Raising a lower bound with batches of operators: 8 electrons in 6 orbitals of methanesulfenic acid

Methanesulfenic acid (CH₄OS, SMILES CSO). Bond lengths in Å: C–S 1.82; S–O 1.66. We keep 8 electrons in 6 localized RHF/cc-pVDZ orbitals, and freeze the other 26. Filled in the mean field: 1 = σ(S–O), 2 = σ(C–S), 3 = sp(S), 4 = p(S). Empty: 5 = σ*(S–O), 6 = σ*(C–S).

Let a_p and b_p remove an up and a down electron from orbital p, and E_pq = a_p†a_q + b_p†b_q. Then H = Σ h_pq E_pq + ½ Σ (pq|rs) (E_pq E_rs − δ_qr E_ps) is defined by these rounded integrals, with h_pq = h_qp and (pq|rs) = (qp|rs) = (rs|pq). Any others are set to zero. That can drop small repulsion integrals. With that and the rounding, this H is only a model of the active space. Energies are in millihartree.
h11 = −3717, h22 = −3453, h33 = −3534, h44 = −3194, h55 = −2932, h66 = −2641, h12 = −116, h13 = −201, h14 = 3, h15 = −223, h16 = 33, h23 = −237, h24 = 2, h25 = −23, h26 = 390, h34 = −1, h35 = −101, h36 = 88, h45 = −3, h56 = 22
(11|11) = 753, (11|22) = 332, (11|33) = 356, (11|44) = 370, (11|55) = 564, (11|66) = 331, (22|22) = 621, (22|33) = 365, (22|44) = 395, (22|55) = 357, (22|66) = 524, (33|33) = 580, (33|44) = 468, (33|55) = 419, (33|66) = 369, (44|44) = 478, (44|55) = 396, (44|66) = 372, (55|55) = 506, (55|66) = 351, (66|66) = 496
(12|12) = 8, (13|13) = 16, (14|14) = 13, (15|15) = 145, (16|16) = 12, (23|23) = 20, (24|24) = 26, (25|25) = 15, (26|26) = 126, (34|34) = 92, (35|35) = 60, (36|36) = 40, (45|45) = 23, (46|46) = 20, (56|56) = 21
(11|12) = 19, (11|13) = 30, (11|15) = −122, (11|16) = 19, (11|25) = 23, (11|26) = −65, (11|35) = 77, (11|56) = −44, (22|15) = 56, (22|16) = −25, (22|23) = 38, (22|25) = 8, (22|26) = 25, (22|35) = −14, (22|36) = −63, (33|15) = 78, (33|25) = −18, (33|26) = −90, (33|35) = −16, (33|36) = 28, (33|56) = 25, (44|13) = 12, (44|15) = 64, (44|16) = −8, (44|23) = 20, (44|26) = −78, (44|35) = 10, (44|36) = −14, (55|12) = 9, (55|13) = 15, (55|15) = −43, (55|16) = 11, (55|23) = 11, (55|26) = −71, (55|35) = 34, (55|56) = −17, (66|15) = 46, (66|16) = −19, (66|23) = 18, (66|26) = 40, (66|36) = −40
(12|25) = 10, (12|26) = −11, (12|56) = −10, (13|15) = 13, (13|35) = 27, (14|34) = 12, (14|45) = 15, (15|16) = −23, (15|26) = −20, (15|35) = −11, (15|56) = 18, (16|25) = −8, (23|26) = −15, (23|35) = −13, (23|36) = −25, (24|34) = 24, (24|46) = −20, (25|35) = 11, (25|56) = −16, (26|36) = −9, (34|45) = 16, (34|46) = −20, (35|36) = 18, (35|56) = −11

E₀ is the lowest energy of this finite-basis H for 8 electrons with total spin 0. ⟨H⟩ is linear in the moments γ_pq = ⟨E_pq⟩ and Γ(pq|rs) = ⟨E_pq E_rs⟩ − δ_qr γ_ps, the spin-free one- and two-electron reduced density matrices (RDMs). As H is real, we can take the state to be real, with γ_pq = γ_qp and Γ(pq|rs) = Γ(rs|pq) = Γ(qp|sr). Minimizing ⟨H⟩ over all values of the moments that meet a chosen set of necessary conditions is a semidefinite program, and gives a lower bound (the variational 2-RDM method, or bootstrap).

Our operators are the excitations E_pq, the triplet excitations M_pq = √6 b_p†a_q, the singlet pairs S_pq = b_q a_p + b_p a_q, the triplet pairs T_pq = √6 a_q a_p, the hole pairs S† and T†, and c_p = √2 a_p and c†. The square roots only clear fractions. Averaging a state over all directions of its spin leaves γ and Γ unchanged, so we always do so, for trial states too. Then γ and Γ determine the averages of our operators' products.

The N-representability conditions that we impose are:
- Sum rules, two for the number of electrons and one for the total spin: Σ γ_pp = 8, Σ_r Γ(pq|rr) = 7γ_pq and Σ_r Γ(pr|rq) = −2γ_pq.
- Box bounds: 0 ≤ γ_pp ≤ 2, 0 ≤ Γ(pp|qq) ≤ 4, and any other γ is within ±1 and Γ within ±2.
- ⟨A†A⟩ ≥ 0 for each single operator A above.
- The square O†O has ⟨O†O⟩ ≥ 0 for every real combination O of the operators in a chosen basis, so that their moment matrix ⟨A†B⟩ is positive semidefinite. It has a block for each type of operator, and the constant 1 counts as type E. Complete blocks give the P (S, T), Q (S†, T†) and G (E, M) conditions.

This H is small enough to diagonalize, so we do that first. To make a trial state, we take the main kets of the exact lowest state, and optimize and round their amplitudes. This trial state, which we don't normalize, gives an upper bound. In its kets, pq creates the singlet pair a_p†b_q† + a_q†b_p†, and pp creates a_p†b_p†.
ψ = 500|11 22 33 44⟩ − 48|11 33 44 66⟩ − 46|22 33 44 55⟩ − 20|11 22 44 55⟩ − 12|11 22 44 66⟩ − 12|13 22 44 55⟩ − 10|11 22 33 55⟩ − 10|11 23 44 66⟩ − 8|11 22 33 66⟩ − 7|11 22 44 56⟩ − 7|11 25 33 44⟩ + 6|22 33 44 56⟩ + 5|15 22 33 44⟩ + 5|33 44 55 66⟩ + 4|11 22 33 45⟩ + 4|11 26 33 44⟩ − 4|12 33 44 56⟩ + 3|11 22 35 44⟩ − 3|11 33 44 55⟩ + 2|11 23 44 55⟩ − 2|11 33 44 56⟩ + 2|11 44 55 66⟩ − 2|12 33 44 66⟩ + 2|15 26 33 44⟩ − 2|22 33 44 66⟩ − |12 33 44 55⟩ + |13 44 55 66⟩ + |22 44 55 66⟩ + |23 44 55 66⟩
Its energy is U ≈ −16602.605, and its correlation energy, counted from its first ket, is 33. The orbitals hold 1.98, 1.98, 1.99, 2.00, 0.02 and 0.02 electrons, each rounded separately. By the gap we mean U minus the lower bound, and by a gain or loss a rise or fall of the lower bound. We also solve with complete blocks beforehand, and use that bound and E₀ to judge our progress and decide when to stop.

We start from the 110 operators that come nearest to annihilating ψ, and add 4 by a quick search that, after each solve, takes the candidate with the highest estimated gain per operator. That gives this basis:
Complete blocks: S†
Block E: all but the constant, E11, E22, E33, E44, E51, E52, E53, E54, E61, E63 and E64
Block M: all but M51, M52, M53, M54, M61, M62, M63 and M64
Block S: S15, S16, S25, S26, S35, S36, S45, S46, S55, S56, S66
Block T: all but T12, T13, T14, T23, T24 and T34
Block T†: all but T56†
Block c: c5, c6
Block c†: all but c5† and c6†
The bound is then −16612.99.

For a large molecule, one solve for each operator is too slow, so here we add batches of up to 6. A candidate is an operator or small group that would give its block a negative eigenvalue at the minimizer, and its square is that of the lowest eigenvector. In each round we shortlist up to 80 candidates, by cheap estimates that use ψ. Choices are made before rounding, and ties or very near ties are broken arbitrarily. Gains, losses and computed bounds follow from the rounded gaps, so a very small gain or loss shows as zero. Moments, matrix entries, weights and other diagnostics are each rounded from unrounded values, so they can disagree in the last digits, or show as zero when small. Numbers are computed in floating point unless they are called proved. Proved bounds are rounded outwards, and the windows between them come from the printed numbers, as do percentages. By the minimizer we mean the optimal moments, taken near their analytic centre if they aren't unique.

If a square averages to −v at the minimizer, forcing it up to zero should raise the bound by about kv²/2, where k is its stiffness. A new operator often gains more than that, since it allows other squares too. One extra solve gives the stiffness of every square: 1/k = gᵀ(∇²Φ)⁻¹g, where g is the gradient of that average with respect to the independent moments, and Φ = −μ Σ log det is the interior-point solver's barrier, summed over the blocks and scalar inequalities, at the central path's point with μ = gap/200.

Candidates can overlap, if they push the minimizer the same way. With C_ij = g_iᵀ(∇²Φ)⁻¹g_j, the overlap of two is C_ij/√(C_ii C_jj), and a batch's joint estimate is the maximum of w·v − wᵀCw/2 over weights w ≥ 0. We fill batches in several ways: by violation per operator, by estimate per operator, by whatever adds most to the joint estimate per operator, and by estimate within each of the two most promising blocks, if that gives a full batch that is new. To offset the factors √6, we divide the violations in blocks M, T and T† by 3 before comparing them. We then solve again for each batch and keep the best. The gains of single candidates and pairs are shown only for comparison, and the pairs are mostly those with the lowest and highest overlaps.

The dual solution is a certificate: it writes ⟨H⟩ as the bound plus nonnegative terms, such as weighted squares. A term's slack is its value in ψ, so the slacks add up to the gap and show where the bound, or ψ, falls short. In a tight certificate, an operator's square can therefore have a large weight only if the operator nearly annihilates ψ. A certificate's split into squares isn't unique, so squares that we quote in different places can come from different splits.

Round 1. The gap is 10.38.
Slack in each block or other part of the certificate, leaving out any that rounds to zero: E 4.4, M 2.0, S 1.4, S† 2.1, T† 0.5.
Terms with most slack, taking at most one from each block: the square of E15 − 0.83 E26 + 0.49 E21 − 0.3 E12 + … with weight 61 has 3.2; the square of M56 + 0.94 M11 − 0.72 M16 − 0.69 M33 + … with weight 14 has 1.2; the square of S11† + 0.58 S33† + 0.4 S22† + 0.35 S44† + … with weight 164 has 1.0.
The candidates in any of the batches:
add | lowest eigenvector of the enlarged matrix | eigenvalue −v | eigenvector's square in ψ | k | kv²/2 | gain
E51 | 0.7 E26 − 0.7 E15 − 0.2 E51 + 0.1 E62 + … | −0.049 | 0.025 | 610 | 0.73 | 3.59
E52 | 0.8 E16 + 0.3 E12 + 0.2 E55 + 0.07 E52 + … | −0.0078 | 0.015 | 5400 | 0.16 | 0.35
E53 | 0.5 E35 − 0.5 E15 + 0.5 E26 + 0.05 E53 + … | −0.0037 | 0.018 | 250 | <0.01 | 0.20
E54 | 0.6 E41 − 0.5 E45 + 0.4 E16 − 0.019 E54 + … | −0.00028 | 0.0042 | 220 | <0.01 | 0.00
E61 | 0.9 E25 − 0.4 E65 − 0.3 E15 + 0.07 E61 + … | −0.0081 | 0.015 | 270 | 0.01 | 0.19
M51 | 0.7 M15 + 0.4 M55 + 0.3 M26 − 0.1 M51 + … | −0.034 | 0.016 | 1100 | 0.64 | 1.20
M52 | 0.6 M16 − 0.5 M56 + 0.3 M12 + 0.05 M52 + … | −0.011 | 0.025 | 2800 | 0.17 | 0.32
M53 | 0.6 M35 + 0.4 M56 + 0.4 M25 − 0.04 M53 + … | −0.0052 | 0.018 | 1800 | 0.02 | 0.13
M61 | 0.8 M25 + 0.3 M56 + 0.3 M35 + 0.04 M61 + … | −0.0046 | 0.020 | 90 | <0.01 | 0.05
M62 | 0.8 M26 + 0.3 M15 + 0.3 M55 − 0.1 M62 + … | −0.022 | 0.013 | 1200 | 0.29 | 0.42
M63 | 0.7 M36 + 0.5 M56 − 0.3 M33 − 0.03 M63 + … | −0.0023 | 0.020 | 1300 | <0.01 | 0.02
S11 | 0.8 S55 − 0.6 S15 + 0.2 S35 + 0.1 S11 + … | −0.034 | 0.012 | 2900 | 1.7 | 1.80
S13 | 0.8 S15 − 0.4 S55 − 0.3 S35 + 0.03 S13 + … | −0.0016 | 0.015 | 33000 | 0.04 | 0.08
S22 | 0.9 S66 + 0.3 S26 − 0.1 S16 + 0.1 S22 + … | −0.026 | 0.0088 | 2200 | 0.74 | 1.49
S23 | 0.8 S26 + 0.5 S66 + 0.2 S15 − 0.03 S23 + … | −0.0018 | 0.0091 | 38000 | 0.06 | 0.13
S33 | 0.5 S15 − 0.5 S26 − 0.4 S66 − 0.03 S33 + … | −0.0033 | 0.018 | 20000 | 0.11 | 0.17
S44 | 0.6 S15 − 0.5 S26 − 0.4 S66 − 0.019 S44 + … | −0.0013 | 0.015 | 34000 | 0.03 | 0.07
T56† | 0.8 T12† + 0.4 T26† − 0.3 T16† − 0.06 T56† + … | −0.013 | 0.020 | 32 | <0.01 | 0.18
Some pairs of them:
one | other | overlap | gain from both
E51 | T56† | −0.86 | 3.96
E61 | T56† | 0.97 | 0.30
M61 | T56† | 0.93 | 0.22
S22 | S33 | 0.21 | 1.87
The batches:
filled by | candidates | sum of estimates | joint estimate | gain
most violated | E51; S11; S22; M51; E61; E52 | 3.98 | 3.9 | 6.04
highest estimates | S11; S22; E51; M51; M62; M52 | 4.27 | 2.9 | 6.65
best joint estimate | S11; E51; T56†; S22; E54; E53 | 3.17 | 5.2 | 6.17
block S only | S11; S22; S33; S23; S13; S44 | 2.68 | 2.1 | 4.16
block M only | M51; M62; M52; M53; M63; M61 | 1.12 | 0.86 | 2.80
We keep E51, M51, M52, M62, S11 and S22. To see why E15 and E51 go together, note that E15|22 33 44 55⟩ = E51|11 22 33 44⟩. These kets have amplitudes −46 and 500 in ψ, so they cancel in E15 + 0.092 E51. Its square averages to 0.0023 in ψ, against 0.019 for E15 alone. The new certificate has E51 in the square of E15 − 0.5 E26 − 0.23 E16 + 0.12 E51 + …, with weight 119, and its cross terms with E51 supply 27 of the coefficient 145 of Γ(15|15) in ⟨H⟩.

Round 2. The gap is 3.73.
The candidates in any of the batches:
add | eigenvector | −v | in ψ | k | kv²/2 | gain
1 | 0.7 E15 + 0.6 E26 + 0.3 E45 − 0.05 + … | −0.0016 | 0.0024 | 26000 | 0.03 | 0.09
E11 | 0.7 E15 + 0.5 E26 + 0.3 E45 − 0.03 E11 + … | −0.0017 | 0.0026 | 26000 | 0.04 | 0.09
E22 | 0.7 E15 + 0.6 E26 + 0.3 E45 − 0.025 E22 + … | −0.0015 | 0.0024 | 26000 | 0.03 | 0.08
E33 | 0.7 E15 + 0.6 E26 + 0.3 E45 − 0.03 E33 + … | −0.0016 | 0.0024 | 26000 | 0.03 | 0.09
E44 | 0.7 E15 + 0.6 E26 + 0.3 E45 − 0.03 E44 + … | −0.0016 | 0.0024 | 26000 | 0.03 | 0.08
E53 | 0.6 E15 − 0.5 E35 − 0.5 E26 − 0.05 E53 + … | −0.0040 | 0.0028 | 180 | <0.01 | 0.26
E63 | 0.7 E26 − 0.7 E36 − 0.2 E15 − 0.04 E63 + … | −0.0034 | 0.0021 | 7200 | 0.04 | 0.31
M53 | 0.6 M35 − 0.5 M15 + 0.3 M25 − 0.05 M53 + … | −0.0094 | 0.0057 | 1000 | 0.04 | 0.27
M61 | 0.9 M15 + 0.2 M55 − 0.2 M33 + 0.017 M61 + … | −0.0011 | 0.0027 | 36000 | 0.02 | 0.05
S12 | 0.6 S15 − 0.6 S55 − 0.4 S66 + 0.016 S12 + … | −0.00037 | 0.0081 | 110000 | 0.01 | 0.02
S13 | 0.7 S55 − 0.5 S15 + 0.3 S35 − 0.04 S13 + … | −0.0034 | 0.0063 | 48000 | 0.28 | 0.20
S14 | 0.6 S15 − 0.6 S55 − 0.3 S35 − 0.009 S14 + … | −0.00014 | 0.0071 | 140000 | <0.01 | 0.01
S23 | 0.8 S66 + 0.4 S26 − 0.2 S35 − 0.05 S23 + … | −0.0040 | 0.0031 | 20000 | 0.16 | 0.27
S33 | 0.7 S66 + 0.7 S55 − 0.2 S36 + 0.05 S33 + … | −0.0092 | 0.0068 | 7100 | 0.30 | 0.43
S44 | 0.7 S66 + 0.6 S55 − 0.3 S15 + 0.04 S44 + … | −0.0043 | 0.0092 | 13000 | 0.12 | 0.23
T56† | 0.7 T26† + 0.3 T15† + 0.3 T35† − 0.03 T56† + … | −0.0038 | 0.0030 | 6700 | 0.05 | 0.14
Some pairs of them:
one | other | overlap | gain from both
1 | E33 | 1.00 | 0.10
1 | E44 | 1.00 | 0.09
E22 | M53 | −0.01 | 0.34
M61 | S13 | −0.14 | 0.25
The batches:
filled by | candidates | sum of estimates | joint estimate | gain
most violated | S33; S44; S23; E53; E63; S13 | 0.90 | 0.64 | 1.59
highest estimates | S33; S13; S23; S44; T56†; M53 | 0.95 | 0.68 | 1.45
best joint estimate | S33; S13; S23; M61; E11; M53 | 0.84 | 0.74 | 1.23
block S only | S33; S13; S23; S44; S12; S14 | 0.87 | 0.62 | 1.21
block E only | E63; E11; E33; 1; E44; E22 | 0.20 | 0.08 | 1.06
We keep E53, E63, S13, S23, S33 and S44.

Round 3. The gap is 2.141.
Terms with most slack: the square of E12 − 0.96 E31 − 0.87 E56 − 0.85 E21 + … with weight 19 has 0.5; the square of M22 − 0.77 M15 + 0.76 M66 + 0.52 M31 + … with weight 21 has 0.18.
The candidates in any of the batches:
add | eigenvector | −v | in ψ | k | kv²/2 | gain
1 | 0.6 E15 + 0.6 E26 + 0.3 E45 − 0.05 + … | −0.0021 | 0.0013 | 31000 | 0.068 | 0.130
E11 | 0.7 E15 + 0.6 E26 + 0.3 E45 − 0.03 E11 + … | −0.0021 | 0.0013 | 31000 | 0.068 | 0.128
E22 | 0.6 E15 + 0.6 E26 + 0.3 E45 − 0.03 E22 + … | −0.0021 | 0.0013 | 31000 | 0.068 | 0.127
E33 | 0.7 E26 + 0.6 E15 + 0.3 E45 − 0.03 E33 + … | −0.0022 | 0.0013 | 31000 | 0.075 | 0.133
E44 | 0.6 E26 + 0.6 E15 + 0.3 E45 − 0.03 E44 + … | −0.0022 | 0.0013 | 31000 | 0.075 | 0.132
E61 | 0.8 E15 + 0.3 E26 − 0.2 E16 − 0.021 E61 + … | −0.00073 | 0.0022 | 190000 | 0.051 | 0.076
M53 | 0.5 M15 − 0.4 M66 − 0.4 M35 + 0.04 M53 + … | −0.0035 | 0.0036 | 7300 | 0.045 | 0.079
M61 | 0.7 M15 − 0.4 M66 + 0.3 M11 + 0.021 M61 + … | −0.0018 | 0.0036 | 29000 | 0.047 | 0.081
M63 | 0.8 M26 − 0.3 M15 − 0.3 M35 + 0.024 M63 + … | −0.0019 | 0.0014 | 15000 | 0.027 | 0.046
T56† | 0.7 T26† + 0.5 T15† − 0.3 T46† − 0.03 T56† + … | −0.0037 | 0.0023 | 9700 | 0.066 | 0.176
Some pairs of them:
one | other | overlap | gain from both
1 | E22 | 1.00 | 0.230
1 | E33 | 1.00 | 0.150
E61 | M53 | 0.03 | 0.159
M61 | M63 | −0.09 | 0.142
The batches:
filled by | candidates | sum of estimates | joint estimate | gain
most violated | E33; E44; 1; E11; E22; T56† | 0.420 | 0.11 | 0.522
highest estimates | E33; E44; 1; E11; E22; T56† | 0.420 | 0.11 | 0.522
best joint estimate | E33; E61; T56†; M53; M61; M63 | 0.311 | 0.24 | 0.742
block E only | E33; E44; 1; E11; E22; E61 | 0.405 | 0.12 | 0.416
We keep E33, E61, M53, M61, M63 and T56†.

With 18 operators added, the bound is −16604.004 and the gap is 1.399. We stop here, because little is left to gain in this way.

To judge what completing one block would gain, we can add up kv²/2 over the negative eigenvectors that it would have at the last minimizer:
block | lowest eigenvalue | Σ kv²/2 | gain
E | −0.0012 | 0.074 | 0.167
M | −0.0010 | 0.010 | 0.029
S | −0.00086 | 0.006 | 0.015
T | 0.0051 | 0 | 0.000
Completing every block, which gives all of P, Q and G, would leave a gap of 1.201. Adding the T1 and T2 conditions as well, ⟨O†O + OO†⟩ ≥ 0 for every cubic O, would leave 0.149.

The sum-of-squares certificate for the conditions that we chose, rounded to rational numbers and verified in exact arithmetic, proves E₀ ≥ −16604.005. These are some of its main squares:
weight | operator | slack
254 | S33† + 0.36 S23† − 0.11 S12† − 0.11 S13† + … | 0.02
224 | E15 − 0.17 E16 − 0.12 E26 + 0.1 E51 + … | 0.06
211 | E26 + 0.1 E62 − 0.1 E36 − 0.08 E32 + … | 0.07
101 | S22† + 0.42 S26† + 0.15 S12† + 0.14 S23† + … | 0.02
80 | M15 + 0.25 M55 − 0.1 M51 − 0.09 M16 + … | 0.10
63 | S66 + 0.53 S26 + 0.14 S55 − 0.11 S36 + … | 0.08
Since S33† puts an electron into the nearly full sp(S), it nearly annihilates ψ, and its square averages to only 0.010 there.
Since E15 puts an electron into the nearly full σ(S–O), it nearly annihilates ψ, and its square averages to only 0.019 there.
Note that E26|11 33 44 66⟩ = E62|11 22 33 44⟩. These kets have amplitudes −48 and 500 in ψ, so they cancel in E26 + 0.096 E62. Its square averages to 0.0016 in ψ, against 0.020 for E26 alone.

With the trial state, we have proved −16604.005 ≤ E₀ ≤ −16602.605, a window of 1.400, or 4.2% of ψ's correlation energy. Our earlier diagonalization gave E₀ ≈ −16602.751, so the lower bound is off by 1.254 and the upper by 0.146.